A donor in a parabolic dot

The confinement has ω_x = 0.1, ω_y = 0.5 and ω_z = 2. In effective atomic units and without spin, H = ½p² + 0.005x² + 0.125y² + 2z² − 1/r. Enclose E, the lowest level with odd parity under x → −x, even parity under y → −y and even parity under z → −z, in the 3D continuum.

Bounds, including intermediate ones, are rounded outwards (lower ones down, upper ones up), and each ε up to which W ≥ 0 is proved is rounded down. Gaps and percentages come from the printed numbers.

Expanded, H = H₀ − 1/r with H₀ = ½p² + 0.005x² + 0.125y² + 2z². Its normal modes have Ω = 0.1 along x, with one quantum of 0.1 for the odd parity; Ω = 0.5 along y; Ω = 2 along z. So its spectrum in the sector starts at E₀ = 1.4.

Dropping the harmonic terms leaves the Coulomb level n = 2, so E ≥ −1/8. Giving 0.185p² to the attraction puts its level n = 2 at −0.125/0.37. Then H₀ − 0.185p² starts at 1.4·√0.63 ≥ 1.1112. Together, E ≥ 0.7733. From above, the trial function r e^(−λr) with nℓ, abs(m) = 2p, 1 has ⟨H⟩ = 0.5λ² − 0.5λ + 3.21/λ², and λ = 1.7 gives E ≤ 1.7058.

To prove E ≥ ε, show that H − ε has no negative eigenvalue. For a share t of the kinetic energy, write H − ε = [t(p² + λ²)/2 − 1/r] + W. The bracket is diagonal in the Sturmians, which are Coulomb functions with the common exponent λ and ⟨1/r⟩ = 1. Its entries are tλn − 1, with n = radial nodes + ℓ + 1, so only the first few are negative. If W ≥ 0, then W ≥ WP(PWP)⁻¹PW for any projector P (Aronszajn), and with P on a few Sturmians that leaves a finite matrix. For one function φ, with w = ⟨s, Wφ⟩ on each Sturmian s, the determinant changes sign, so that one negative eigenvalue is lifted, if ⟨φ, Wφ⟩ + Σw²/(tλn − 1) < 0. Sturmians left out of a table have w = 0.

Take t = 0.2, λ = 2 and ε = 0.85. Then H₀ − 0.1p² starts at 1.4·√0.8 ≥ 1.2521. That is at least ε + tλ²/2 = 1.25, so W ≥ 0. For the single Sturmian φ with nℓ, abs(m) = 2p, 1,
  Wφ = [3.2/r − 2.85 + 0.005x² + 0.125y² + 2z²]φ.
The table has each operator's element between s and φ at λ = 1. By scaling, w is their sum with the weights −2.85/2 = −1.425, 0.005/2³ = 0.000625, 0.125/2³ = 0.015625 and 2/2³ = 0.25, plus 3.2 for s = φ.
s (nℓ, abs(m)) | overlap | x² | y² | z² | w | tλn − 1 | w²/(tλn − 1)
2p, 1 | 2 | 9 | 3 | 3 | 1.1525 | −0.2 | −6.6413
3p, 1 | −1 | −27/2 | −9/2 | −9/2 | 0.22125 | 0.2 | 0.24476
4p, 1 | 0 | 27√10/10 | 9√10/10 | 9√10/10 | 0.76132 | 0.6 | 0.96601
4f, 3 | 0 | 6 | −6 | 0 | −0.090000 | 0.6 | 0.013500
4f, 1 | 0 | −6√15/5 | −2√15/5 | 8√15/5 | 1.5221 | 0.6 | 3.8613
5p, 1 | 0 | −9√5/10 | −3√5/10 | −3√5/10 | −0.17944 | 1 | 0.032199
5f, 3 | 0 | −3√2/2 | 3√2/2 | 0 | 0.031820 | 1 | 0.00101
5f, 1 | 0 | 3√30/10 | √30/10 | −2√30/5 | −0.53814 | 1 | 0.28959
The last column and ⟨φ, Wφ⟩ = 1.1525 add up to −0.080 < 0. That lifts the bracket's only negative entry, so E ≥ 0.85.

Now P takes all Sturmians with n ≤ N. The upper bound is Rayleigh–Ritz's in the same shells, with its own λ, and both are checked in interval arithmetic.
N | functions | λ | t | lower | upper | gap/binding | seconds, given λ
2 | 1 | 2.1 | 0.19 | 0.84 | 1.71 | 2.1 | 0.01
3 | 2 | 1.6 | 0.251 | 0.88 | 1.59 | 1.7 | 0.01
4 | 5 | 2.4 | 0.133 | 0.910 | 1.20 | 0.71 | 0.01
6 | 14 | 2.4 | 0.125 | 0.942 | 1.064 | 0.30 | 0.02
8 | 30 | 3 | 0.082 | 0.970 | 1.021 | 0.12 | 0.01
11 | 70 | 3 | 0.08 | 0.9826 | 1.002 | 0.047 | 0.02
15 | 168 | 3 | 0.079 | 0.9880 | 0.9916 | 0.0088 | 0.07
21 | 440 | 4 | 0.0471 | 0.98966 | 0.98992 | 6.3e-4 | 1
λ and t are only roughly tuned in each row, so a row can do worse than an earlier bound. The binding energy obeys 0.41008 ≤ E₀ − E ≤ 0.41034, and relative gaps use its lower end. The earlier lower bounds fall short of the best upper one by 272% (free atom), 53% (shared kinetic energy) and 34% (one-function projection). For a host like GaAs (mass 0.067, permittivity 12.5) the energy unit is 11.7 meV, so this level lies about 4.80 meV below E₀.

Keeping only the lowest angular momenta, at N = 15 and the same λ, with t searched afresh:
max ℓ | its weight in ψ at N = 21 (uncertified) | lower | upper
1 | 0.7194 | 0.85 | 1.56
3 | 0.2023 | 0.922 | 1.17
5 | 0.0557 | 0.958 | 1.058
7 | 0.0159 | 0.974 | 1.018
9 | 0.0047 | 0.9828 | 1.001

At N = 15 and λ = 3, a small t leaves more Sturmians with tλn < 1, and a large t makes W ≥ 0 fail sooner:
t | 1/(tλ) | W ≥ 0 is proved up to ε = | lower
0.008 | 41.7 | 1.3583 | none found
0.02 | 16.7 | 1.2959 | none found
0.04 | 8.33 | 1.1917 | 0.950
0.079 | 4.22 | 0.9880 | 0.9880
0.15 | 2.22 | 0.6157 | 0.615

The best Ritz function's moments (uncertified), with the first trial's in brackets, are ⟨1/r⟩ ≈ 0.513 (0.850), ⟨x²⟩ ≈ 5.61 (1.56), ⟨y²⟩ ≈ 0.843 (0.519) and ⟨z²⟩ ≈ 0.245 (0.519).

Other levels, bounded the same way:
sector | level | lower | upper | level − E ≥ | ≤
even in x, even in y, even in z | 1 | 0.21989 | 0.21990 | −0.77003 | −0.76976
even in x, even in y, odd in z | 1 | 2.58237 | 2.58242 | 1.59245 | 1.59276
odd in x, even in y, odd in z | 1 | 3.0281 | 3.0314 | 2.0381 | 2.0418

Varying a factor on the confining frequencies:
factor | E₀ | binding at least | at most
0.3 | 0.42 | 0.27180 | 0.27182
0.7 | 0.98 | 0.35998 | 0.36020
1 | 1.4 | 0.41008 | 0.41034
1.4 | 1.96 | 0.4660 | 0.4673